Driven Jaynes–Cummings model: bounds on ⟨σz⟩

A doublet (σz = ±1, σ₊ = σ₋† = |↑⟩⟨↓|) couples to an untruncated oscillator a. In units of a's quantum,
H = a†a + 0.5σz + 0.4(aσ₊ + a†σ₋) + 0.5(σ₊ + σ₋).
Enclose ⟨σz⟩ in the lowest of the states that H connects to |0,↓⟩ (no quanta).

Bounds, which may include a small safety margin, are rounded outwards (lower ones down, upper ones up), and pivots are rounded down. Widths come from the printed numbers.

aσ₊ annihilates |0,↓⟩, and σ₊ and a†σ₋ alternately generate |0,↓⟩, |0,↑⟩, |1,↓⟩, |1,↑⟩, |2,↓⟩, …. In this chain d(n) = ⟨n|H|n⟩ and β(n) = ⟨n−1|H|n⟩², counting sites from 0.
|j,↓⟩: d(2j) = j − 0.5, β(2j) = 0.16j.
|j,↑⟩: d(2j+1) = j + 0.5, β(2j+1) = 0.25.
Thus d = −0.5, 0.5, 0.5, 1.5, 1.5, 2.5, 2.5, 3.5, … and β = 0, 0.25, 0.16, 0.25, 0.32, 0.25, 0.48, 0.25, ….

The lowest state is a trial state for H + εσz, whose lowest level therefore obeys E(ε) ≤ E(0) + ε⟨σz⟩. So E(0) is needed from above, and E(±ε) from below. The state ψ = (50, −23, 8, −2) has Σψ² = 3097 and Σdψ² = −1250 + 264.5 + 32 + 6 = −947.5, and the links subtract 2(1150√0.25 + 184√0.16 + 16√0.25) ≥ 1313.2, so ⟨H⟩ ≤ (−947.5 − 1313.2)/3097 ≤ −0.7299. Its own value of σz, (−2500 + 529 − 64 + 4)/3097 ≈ −0.656, is no bound.

For ε = 0.05, d(2j) = j − 0.55 and d(2j+1) = j + 0.55. For any weight q > 0, a link can lower the energy by at most qψ(n)² + (β/q)ψ(n−1)², by a completed square. So H ≥ diag R, with R(n) = d(n) − q(n) − β(n+1)/q(n+1) and q(0) = 0. The weights q(2j) = 0.8j and q(2j+1) = 2 give
R(2j) = j − 0.55 − 0.8j − 0.125 = 0.2j − 0.675,
R(2j+1) = j + 0.55 − 2 − 0.2 = j − 1.65.
Beyond site 3, R(n) ≥ R(4) = −0.275 ≥ x = −0.7642, so there the pivots of H − x, eliminated inwards by p(n) = d(n) − x − β(n+1)/p(n+1), are at least q(n). From q(4) = 1.6, rounding down:
p(3): 2.3142 − 0.32/1.6 → 2.1142
p(2): 1.2142 − 0.25/2.1142 → 1.0959
p(1): 1.3142 − 0.16/1.0959 → 1.1682
p(0): 0.2142 − 0.25/1.1682 → 0.0001
All are positive, so E(0.05) ≥ −0.7642.

For ε = −0.05, d(2j) = j − 0.45 and d(2j+1) = j + 0.45. The same q gives R(2j) = 0.2j − 0.575 and R(2j+1) = j − 1.75. Beyond site 3, R(n) ≥ R(4) = −0.175 ≥ x = −0.6987, and from q(4) = 1.6:
p(3): 2.1487 − 0.32/1.6 → 1.9487
p(2): 1.2487 − 0.25/1.9487 → 1.1204
p(1): 1.1487 − 0.16/1.1204 → 1.0058
p(0): 0.2487 − 0.25/1.0058 → 0.0001
So E(−0.05) ≥ −0.6987.

Hence ⟨σz⟩ ≥ (−0.7642 + 0.7299)/0.05 = −0.686 and ⟨σz⟩ ≤ (−0.7299 + 0.6987)/0.05 = −0.624. With more digits in the energies:
last site kept | ε | lower | upper | width/range of σz
1 | ±0.1 | −1.01 | 0.93 | 0.97
1 | ±0.01 | −3.95 | 2.71 | 3.3
1 | ±0.001 | −33.9 | 32.6 | 33
3 | ±0.1 | −0.697 | −0.607 | 0.045
3 | ±0.01 | −0.685 | −0.627 | 0.029
3 | ±0.001 | −0.90 | −0.41 | 0.25
7 | ±0.1 | −0.694 | −0.610 | 0.042
7 | ±0.01 | −0.6601 | −0.6516 | 0.0043
7 | ±0.001 | −0.65632 | −0.65548 | 4.2e-4

The curvature −E″(0) ≈ 0.83 adds about 0.83|ε| to the width at small ε, while errors in the energies are divided by |ε|. From the row with last site 7 and ε = ±0.001, −0.65632 ≤ ⟨σz⟩ ≤ −0.65548.